N-representability conditions along a potential curve: starting from 5 electrons in 6 orbitals of H₂B···H···N=CH₂ with H1 1.56 Å from B and 1.14 Å from N

We compare three geometries.
A. The reacting complex H₂B···H···N=CH₂, with H1 1.56 Å from B and 1.14 Å from N, in a straight line. Bond lengths in Å: N–C 1.25.
B. The reacting complex H₂B···H···N=CH₂, with H1 1.86 Å from B and 1.06 Å from N, in a straight line. Bond lengths in Å: N–C 1.25.
C. The reacting complex H₂B···H···N=CH₂, with H1 2.46 Å from B and 1.03 Å from N, in a straight line. Bond lengths in Å: N–C 1.25.

We keep 5 electrons in 6 atom-centred combinations of ROHF/def2-SVP orbitals of the doublet, and freeze the other 18. They are 1 = s(H1), 2 = sp(N→H1), 3 = p(N), 4 = p(C), 5 = sp(B), 6 = p(B).

H = Σ h_pq E_pq + ½ Σ (pq|rs)(E_pq E_rs − δ_qr E_ps), where E_pq = a_p†a_q + b_p†b_q, and a and b annihilate up and down electrons. Our bounds are for this finite model, defined by these rounded integrals, with h_pq = h_qp, (pq|rs) = (qp|rs) = (rs|pq) and all others zero. Repulsion integrals under 2 were replaced by their mean field. All energies are in millihartree. H leaves out the nuclear repulsion and the frozen electrons' energy, which change with the geometry, so only the gaps can be compared between geometries. Each integral is given at A/B/C.
h11 = −1909/−1914/−1848, h22 = −2373/−2445/−2434, h33 = −2153/−2161/−2129, h44 = −1505/−1491/−1466, h55 = −1339/−1279/−1133, h66 = −1132/−1064/−931, h12 = −384/−440/−446, h15 = −269/−180/−75, h25 = 10/35/39, h34 = −144/−142/−142, h36 = −14/−10/−6, h46 = −3/−3/−1
(11|11) = 877/844/802, (11|22) = 511/535/532, (11|33) = 401/411/408, (11|44) = 247/250/249, (11|55) = 407/359/277, (11|66) = 302/268/213, (22|22) = 866/927/944, (22|33) = 689/707/712, (22|44) = 347/344/342, (22|55) = 253/236/194, (22|66) = 204/190/160, (33|33) = 723/722/722, (33|44) = 360/360/360, (33|55) = 225/208/175, (33|66) = 186/174/147, (44|44) = 609/609/609, (44|55) = 170/160/140, (44|66) = 148/140/123, (55|55) = 560/546/517, (55|66) = 454/445/430, (66|66) = 481/481/481
(12|12) = 16/17/18, (13|13) = 4/5/5, (15|15) = 10/8/5, (16|16) = 2/0/0, (23|23) = 59/67/69, (24|24) = 2/2/2, (25|25) = 3/2/0, (34|34) = 7/7/7, (56|56) = 44/42/40
(11|12) = 23/29/33, (11|15) = 0/−8/−15, (11|25) = 0/−6/−7, (11|34) = −3/−4/−3, (11|36) = 3/2/0, (22|12) = −8/−4/0, (22|15) = −14/−15/−15, (22|25) = 21/10/4, (22|34) = −19/−21/−22, (22|36) = −2/−2/0, (33|12) = −19/−17/−15, (33|15) = −7/−7/−8, (33|25) = 15/8/3, (33|34) = −15/−15/−15, (33|36) = −4/−3/0, (44|12) = −2/−2/−2, (44|15) = 0/0/−2, (44|25) = −2/−2/−2, (44|34) = −11/−11/−11, (44|46) = −2/0/0, (55|12) = −3/−2/−2, (55|15) = 0/−3/−5, (55|25) = 9/8/7, (55|36) = −2/−2/0, (66|15) = −9/−11/−9, (66|25) = 7/8/7, (66|36) = −4/−3/−2, (66|46) = −2/−2/0
(12|15) = −3/−3/−3, (12|25) = −3/−3/−2, (12|34) = 2/2/2, (13|16) = 2/0/0, (13|23) = 0/0/2, (13|56) = 3/2/0, (14|23) = 2/2/2, (15|25) = −2/0/0, (16|23) = 2/2/0, (16|56) = −2/−2/−2, (23|24) = −4/−6/−6, (23|35) = 6/4/2, (23|56) = 3/2/0, (26|56) = 2/2/0

We want one set of conditions that bounds the energy E of the lowest doublet well at all three geometries. Which are needed where? The variational 2-RDM (two-electron reduced density matrix) lower bound, or bootstrap, is a semidefinite program. Its unknowns are the one- and two-body moments (expectation values), and it minimizes ⟨H⟩ under conditions that the true state meets. The moments that it finds, the minimizer, need not be those of any state. They can be taken real, and averaged over spin rotations and the changes of orbitals' signs that leave H unchanged. For an open shell, averaging over rotations makes the program smaller but the bound weaker. We start with the sum rules ⟨N⟩ = 5, ⟨E_pq N⟩ = 5⟨E_pq⟩ and ⟨S²⟩ = ¾, and with ⟨O†O⟩ ≥ 0 for every O that removes two electrons (the P condition), adds two (Q) or moves one (G). At each step we try further conditions, going on to larger ones, up to a limit, if none gains much. We shortlist them by their results, and from that list keep the cheapest that lowers the largest gap at least two thirds as much as the best.

For orbital 1, say, α1 = a1†a1, β1 = b1†b1, α1′ = 1 − α1, n1 = E11, q1 = n1 − 1, and S1 is its spin. Numbers are computed in floating point unless they are called proved. Proved bounds are rounded outwards. Unproved energies and gains can be off by 1 in their last digit, as we round them so that they add up. Working uses the printed numbers, an expectation value given without working uses the unrounded moments, and a 0 may be a small number rounded.

The upper bounds come from trial states. Their main configurations are given as the number of electrons in each orbital, with their weights rounded down.
At A, the lowest doublet eigenvector is at −6745.117, with 111110 32.6%, 021110 17.4%, 112010 9.9%, 110210 5.1%, 201110 4.8%, 211100 4.4%.
At B, the lowest doublet eigenvector is at −6814.001, with 111110 35.1%, 021110 20.6%, 112010 10.6%, 201110 6.4%, 110210 5.5%, 022010 5.1%.
At C, the lowest doublet eigenvector is at −6668.165, with 111110 37.3%, 021110 22.0%, 112010 11.3%, 201110 7.2%, 110210 5.9%, 022010 5.4%.

Step 1. P, Q and G leave gaps of 7.667, 4.939 and 2.532.

We look at A. We show a few of the moments, rounded, in units of 10⁻⁴. We mostly pick ones that differ a lot from the trial state's, or that a test below depends on.
moment | meaning | trial state | minimizer
n6 | electrons in p(B) | 49 | 132
S1·S2 | spin correlation of s(H1) and sp(N→H1) | −3191 | −3261
S1·S5 | spin correlation of s(H1) and sp(B) | −1341 | −1632
S3·S5 | spin correlation of p(N) and sp(B) | 137 | 189
S4·S5 | spin correlation of p(C) and sp(B) | −138 | −64
E51 | an electron from s(H1) to sp(B) | 4992 | 5080
E63 | an electron from p(N) to p(B) | 664 | 846
Against the trial state, the minimizer changes the terms of H that move no electrons by −10.10. Among the others, it saves most on moving an electron from s(H1) to sp(B) (−5.15).

To find the numbered tests, we scan thousands of simple inequalities at the minimizer, and pick a few that it breaks, favouring short ones with a large estimated gain.

(1) X = α1 + α2 + α5 − 1 takes integer values, so X(X − 1) ≥ 0.
⟨½X(X − 1)⟩ = ⟨1 − α1 − α2 − α5 + α1α2 + α1α5 + α2α5⟩ = 10000 − 4170 − 6133 − 4672 + 765 + 1105 + 3052 = −53, which is impossible. The trial state gives 3.2.

Erdahl's T2 condition is ⟨O†O + OO†⟩ ≥ 0 for any sum O of products of a creator followed by two annihilators. The three-body terms cancel.
(2) This tests the amplitude for moving an electron from p(N) to p(B) with the T2 operators u = a5†a3a4 and v = a5†a4a6, writing (u,v) for ⟨u†v + vu†⟩.
(u,u) = ⟨α3α4α5′ + α3′α4′α5⟩ = ⟨α5 + α3α4 − α3α5 − α4α5⟩ = 4672 + 0 − 2623 − 2081 = −32, which is already impossible
(v,v) = ⟨α4α5′α6 + α4′α5α6′⟩ = ⟨α5 − α4α5 + α4α6 − α5α6⟩ = 4672 − 2081 + 12 − 11 = 2592
(u,v) = ⟨−a6†a3α4 + a6†a3α5⟩ = −0 + 161 = 161
For O = 14u − v, (O,O) = 196(−32) + 2592 − 28(161) = −8188, which is impossible. The trial state gives 1845.

We look at B.
moment | meaning | trial state | minimizer
S1·S5 | spin correlation of s(H1) and sp(B) | −531 | −847
S2·S5 | spin correlation of sp(N→H1) and sp(B) | 464 | 605
S3·S5 | spin correlation of p(N) and sp(B) | 79 | 149
S4·S5 | spin correlation of p(C) and sp(B) | −79 | −21
E51 | an electron from s(H1) to sp(B) | 3039 | 3184
Against the trial state, the minimizer changes the terms of H that move no electrons by −6.37. Among the others, it saves most on moving an electron from s(H1) to sp(B) (−6.06).

(3) X = α3 + α4 + β5 + α6 − 1 takes integer values, so X(X − 1) ≥ 0.
⟨½X(X − 1)⟩ = ⟨1 − α3 − α4 − β5 − α6 + α3α4 + α3β5 + α3α6 + α4β5 + α4α6 + β5α6⟩ = 10000 − 5386 − 4589 − 4765 − 31 + 0 + 2553 + 5 + 2161 + 5 + 5 = −42, which is impossible. The trial state gives 4.6.

We look at C.
moment | meaning | trial state | minimizer
S1·S5 | spin correlation of s(H1) and sp(B) | −103 | −281
S2·S3 | spin correlation of sp(N→H1) and p(N) | 162 | 237
S3·S4 | spin correlation of p(N) and p(C) | −5112 | −5138
S4·S5 | spin correlation of p(C) and sp(B) | −17 | 73
E51 | an electron from s(H1) to sp(B) | 1451 | 1532
Against the trial state, the minimizer changes the terms of H that move no electrons by −4.21. Among the others, it saves most on moving an electron from s(H1) to sp(B) (−1.76).

(4) This tests the amplitude for moving an electron from p(N) to p(C) with the T2 operators u = b3†a3a4, v = b4†a3a4 and w = b2†a2a4.
(u,u) = ⟨α3β3′α4 + α3′β3α4′⟩ = ⟨β3 − α3β3 + α3α4 − β3α4⟩ = 5396 − 1967 + 0 − 3426 = 3
(v,v) = ⟨α3α4β4′ + α3′α4′β4⟩ = ⟨β4 + α3α4 − α3β4 − α4β4⟩ = 4598 + 0 − 3426 − 1169 = 3
(w,w) = ⟨α2β2′α4 + α2′β2α4′⟩ = ⟨β2 − α2β2 + α2α4 − β2α4⟩ = 6116 − 3305 + 2816 − 2973 = 2654
(u,v) = ⟨b4†b3 − b4†b3α3 − b4†b3α4⟩ = 4578 − 2584 − 1989 = 5
(u,w) = ⟨−a2†b3†b2a3⟩ = 158
(v,w) = ⟨−a2†b4†b2a3⟩ = −18
For O = 16u − 8v − w, (O,O) = 256(3) + 64(3) + 2654 − 256(5) − 32(158) + 16(−18) = −3010, which is impossible. The trial state gives 1167. Mixing in 3010/4177 ≈ 72% of the trial state would repair it, so alone it can close at most that much of the gap.

T1 is like T2, but for products of three annihilators. T2′ extends T2 by letting each of its two squares add its own single annihilators, on any of the same orbitals, to O. Braces limit O to some orbitals. Three sets in braces give the orbitals for each of O's three factors. Doublet or quartet limits O to that spin. We can ask that a few orbitals have a positive reduced density matrix, with only the electron numbers and spins that the other orbitals can complete. Its higher moments are new unknowns, shared with any other condition on those orbitals.
A condition's cost is its number of Lagrange multipliers: one for an equation or inequality, and r(r + 1)/2 for each spin block with r rows, which makes 2034 for P, Q and G. Its gain is the rise in the bound when we add it and solve again.
To search for good orbitals for a type of condition, we estimate the gains of many choices at one geometry, solve with up to three of the most promising, and list the best at that geometry. Other candidates may just take the orbitals of a numbered test. In all we solve with 21 conditions, and list 13.
condition | cost | gain at A | gain at B | gain at C | largest gap
(3) alone | 1 | 0.300 | 0.299 | 0.070 | 7.367
(4) alone | 1 | 0.079 | 0.077 | 0.155 | 7.588
(2) with any coefficients | 3 | 0.473 | 0.347 | 0.069 | 7.194
(4) with any coefficients | 6 | 0.081 | 0.082 | 0.155 | 7.586
T2 on {5}†{4}{3,6} | 13 | 0.594 | 0.418 | 0.075 | 7.073
(1) for every choice of orbitals | 20 | 1.290 | 0.479 | 0.085 | 6.377
T2′ on {2,5}†{1}{1,2} | 81 | 0.176 | 0.005 | 0.000 | 7.491
T1 on {2}{3,5}{1,4,6} | 99 | 1.858 | 0.940 | 0.269 | 5.809
density matrix of {1,2,5} | 104 | 2.905 | 1.706 | 0.399 | 4.762
doublet T1 on {2}{1,2,4}{1,3,5} | 105 | 1.134 | 0.834 | 0.553 | 6.533
quartet T2 on {1,2,3,5} | 300 | 2.667 | 1.626 | 0.619 | 5.000
density matrices of {1,2,5}, {1,3,4} and {2,3,4} | 312 | 3.716 | 2.326 | 1.325 | 3.951
T1 on {2,3}{1,2,4}{1,2,5} | 345 | 2.536 | 2.144 | 1.513 | 5.131
We keep the density matrix of {1,2,5}, and the gaps become 4.762, 3.233 and 2.133.

Step 2. The largest gap is at A.
moment | meaning | trial state | minimizer
S2·S3 | spin correlation of sp(N→H1) and p(N) | 218 | 413
S2·S4 | spin correlation of sp(N→H1) and p(C) | −236 | −398
S3·S4 | spin correlation of p(N) and p(C) | −5074 | −5108
E51 | an electron from s(H1) to sp(B) | 4992 | 5056
E52q3 | an electron from sp(N→H1) to sp(B), times excess electrons in p(N) | 51 | 126

(5) This tests the amplitude for moving an electron from p(C) to p(B) with the T2 operators u = b3†a3a4, v = b2†a2a4 and w = b3†a3a6.
(u,u) = ⟨α3β3′α4 + α3′β3α4′⟩ = ⟨β3 − α3β3 + α3α4 − β3α4⟩ = 5375 − 1949 + 4 − 3410 = 20
(v,v) = ⟨α2β2′α4 + α2′β2α4′⟩ = ⟨β2 − α2β2 + α2α4 − β2α4⟩ = 6135 − 3133 + 2773 − 3039 = 2736
(w,w) = ⟨α3β3′α6 + α3′β3α6′⟩ = ⟨β3 − α3β3 + α3α6 − β3α6⟩ = 5375 − 1949 + 8 − 22 = 3412
(u,v) = ⟨−a2†b3†b2a3⟩ = 276
(u,w) = ⟨a6†a4α3 − a6†a4β3⟩ = −1 − 212 = −213
(v,w) = 0
For O = 12u − v + w, (O,O) = 144(20) + 2736 + 3412 − 24(276) + 24(−213) − 2(0) = −2708, which is impossible. The trial state gives 1758.

(6) This tests the amplitude for moving an electron from sp(N→H1) to sp(B) with the T1 operators u = b2a3a4, v = a3a4b5 and w = a2a3b4.
(u,u) = ⟨β2α3α4 + β2′α3′α4′⟩ = ⟨1 − β2 − α3 − α4 + β2α3 + β2α4 + α3α4⟩ = 5
(v,v) = ⟨α3α4β5 + α3′α4′β5′⟩ = ⟨1 − α3 − α4 − β5 + α3α4 + α3β5 + α4β5⟩ = 18
(w,w) = ⟨α2α3β4 + α2′α3′β4′⟩ = ⟨1 − α2 − α3 − β4 + α2α3 + α2β4 + α3β4⟩ = 3687
(u,v) = ⟨−b5†b2 + b5†b2α3 + b5†b2α4⟩ = 22
(u,w) = ⟨−a2†b4†b2a4⟩ = −265
(v,w) = ⟨−a4†b5†b4a2⟩ = 73
For O = 10u − 6v + w, (O,O) = 100(5) + 36(18) + 3687 − 120(22) + 20(−265) − 12(73) = −3981, which is impossible. The trial state gives 2589.

We solve with 21 conditions, and list 12.
condition | cost | gain at A | gain at B | gain at C | largest gap
(5) with any coefficients | 6 | 0.224 | 0.044 | 0.089 | 4.538
T2 on {2,3}†{2,3}{4,6} | 172 | 0.260 | 0.091 | 0.170 | 4.502
T1 on {2,3,4,5} | 220 | 0.365 | 0.150 | 0.270 | 4.397
T1 on {3,4}{1,3,4}{2,3,6} | 259 | 0.690 | 0.544 | 0.665 | 4.072
T2 on {1,2,5}†{3,4}{4,6} | 276 | 0.730 | 0.512 | 0.567 | 4.032
T1 on {3,4}{3,6}{1,2,5} | 276 | 0.832 | 0.524 | 0.608 | 3.930
quartet T2 on {1,2,3,5} | 300 | 0.384 | 0.462 | 0.480 | 4.378
density matrices of {2,3,4}, {3,4,5} and {3,4,6} | 312 | 1.265 | 0.903 | 0.880 | 3.497
density matrices of {1,3,4}, {2,3,4} and {3,4,6} | 312 | 1.264 | 0.910 | 0.988 | 3.498
quartet T2 on {1,2,3,4,5}†{2,3}{3,4,5,6} | 630 | 0.557 | 0.329 | 0.283 | 4.205
T2 on {1,2,3,4,5}†{2,4}{3,4} | 750 | 0.600 | 0.391 | 0.719 | 4.162
T1 on {1,2,3,4,5} | 875 | 1.617 | 1.537 | 1.678 | 3.145
We keep the density matrices of {2,3,4}, {3,4,5} and {3,4,6}, and the gaps become 3.497, 2.330 and 1.253.

Step 3. The largest gap is at A.
moment | meaning | trial state | minimizer
S2·S3 | spin correlation of sp(N→H1) and p(N) | 218 | 390
S2·S4 | spin correlation of sp(N→H1) and p(C) | −236 | −437
S4·S5 | spin correlation of p(C) and sp(B) | −138 | 13
E51 | an electron from s(H1) to sp(B) | 4992 | 5034
E32² | a pair from sp(N→H1) to p(N) | −65 | −125

We solve with 19 conditions, and list 10.
condition | cost | gain at A | gain at B | gain at C | largest gap
T2 on {3,4}†{1,2,5}{1,2,5} | 192 | 0.685 | 0.488 | 0.445 | 2.812
quartet T2 on {1,2,4,5} | 300 | 0.416 | 0.487 | 0.329 | 3.081
density matrices of {1,2,3}, {1,2,4} and {1,2,6} | 312 | 0.313 | 0.408 | 0.520 | 3.184
density matrices of {1,2,3}, {1,2,4} and {1,3,4} | 312 | 0.316 | 0.435 | 0.574 | 3.181
T1 on {2,3}{1,2,4,5}{1,3,4,5} | 573 | 0.468 | 0.594 | 0.715 | 3.029
density matrix of {1,2,3,5} | 846 | 2.020 | 1.611 | 1.099 | 1.477
T1 on {1,2,3,4,5} | 875 | 0.753 | 0.906 | 0.884 | 2.744
T1 on {2,3}{1,2,4,6}{2,3,5,6} | 885 | 0.309 | 0.364 | 0.475 | 3.188
T1 on {2,3}{1,2,4,5,6}{1,3,4,5,6} | 1411 | 0.865 | 0.840 | 0.752 | 2.632
T2 on {1,2,4,5}†{1,2,5}{1,2,4,5} | 2130 | 0.505 | 0.494 | 0.364 | 2.992
We keep the density matrix of {1,2,3,5}, and the gaps become 1.477, 0.719 and 0.154.

Step 4. The largest gap is at A.
moment | meaning | trial state | minimizer
n6 | electrons in p(B) | 49 | 113
S3·S5 | spin correlation of p(N) and sp(B) | 137 | 240
S4·S5 | spin correlation of p(C) and sp(B) | −138 | −240
E51 | an electron from s(H1) to sp(B) | 4992 | 5010
E63 | an electron from p(N) to p(B) | 664 | 830

We solve with 17 conditions, and list 9.
condition | cost | gain at A | gain at B | gain at C | largest gap
doublet T1 on {2,3}{3,5}{4,6} | 105 | 0.066 | 0.024 | 0.000 | 1.411
quartet T2 on {2,3,4,6} | 300 | 0.032 | 0.011 | 0.000 | 1.445
density matrices of {1,2,4}, {1,2,6} and {1,3,4} | 312 | 0.000 | 0.001 | 0.002 | 1.477
density matrix of {2,3,4,6} | 846 | 0.232 | 0.128 | 0.015 | 1.245
density matrices of {2,3,4,6} and {3,4,5,6} | 1692 | 0.313 | 0.189 | 0.020 | 1.164
T2 on {3,4,6}†{1,2,5}{3,4,6} | 1863 | 0.222 | 0.086 | 0.006 | 1.255
T2 on {1,2,3,5}†{2,3,4}{2,3,4,6} | 2130 | 0.201 | 0.068 | 0.000 | 1.276
all of T1 | 2695 | 0.508 | 0.193 | 0.022 | 0.969
T2′ on {1,2,3,4,5}†{3,6}{1,2,3,4,6} | 4908 | 0.226 | 0.087 | 0.004 | 1.251
We keep all of T1, and the gaps become 0.969, 0.526 and 0.132.

Step 5. The largest gap is at A.
moment | meaning | trial state | minimizer
n6 | electrons in p(B) | 49 | 90
S3·S5 | spin correlation of p(N) and sp(B) | 137 | 171
S4·S5 | spin correlation of p(C) and sp(B) | −138 | −171
E51 | an electron from s(H1) to sp(B) | 4992 | 5005
E63 | an electron from p(N) to p(B) | 664 | 763

We solve with 9 conditions, and list 6.
condition | cost | gain at A | gain at B | gain at C | largest gap
quartet T2 on {1,2,3,4,5} | 1275 | 0.000 | 0.010 | 0.008 | 0.969
quartet T2 | 4095 | 0.011 | 0.022 | 0.012 | 0.958
T2′ on {1,2,3,4,5}†{1,2,4}{1,2,3,4} | 4120 | 0.115 | 0.099 | 0.057 | 0.854
T2′ on {1,2,3,4,5,6}†{1,2,3}{1,2,4} | 5322 | 0.142 | 0.125 | 0.056 | 0.827
T2 on {1,3,4,5}†{1,2,3,4}{1,2,3,4,6} | 5476 | 0.004 | 0.004 | 0.002 | 0.965
T2′ on {1,2,3,4,5} | 10455 | 0.558 | 0.318 | 0.096 | 0.411
We keep T2′ on {1,2,3,4,5}, and the gaps become 0.411, 0.208 and 0.036.

The non-parallelity error, the largest gap less the smallest, has gone from 5.135 to 0.375. For comparison, P, Q and G would leave 2.421, 1.221 and 0.384 with all of T1 at a cost of 2695, or 0.230, 0.134 and 0.057 with all of T2′ at a cost of 30201.

For the member of the multiplet with Sz = S, which S₊ annihilates, instead of the average over rotations, P, Q and G alone would cost 5772 and leave an energy gap of 2.932 at A, 2.540 at B and 2.006 at C.

For the conditions that we kept, the Lagrange multipliers write H as a constant plus terms with nonnegative expectation values (a sum-of-squares certificate, too long to print). Rounding them and the trial states, checking in exact arithmetic and rounding the result outwards proves −6745.528 ≤ E(A) ≤ −6745.116, −6814.210 ≤ E(B) ≤ −6814.000 and −6668.202 ≤ E(C) ≤ −6668.165.
Evaluating the certificate in the trial state shows where the remaining gap at A is, rounded so as to add up: 0.019 in P, 0.001 in Q, 0.151 in G, 0.002 in the density matrix of {1,2,5}, 0.014 in the density matrices of {2,3,4}, {3,4,5} and {3,4,6}, 0.029 in the density matrix of {1,2,3,5}, 0.049 in all of T1 and 0.146 in T2′ on {1,2,3,4,5}.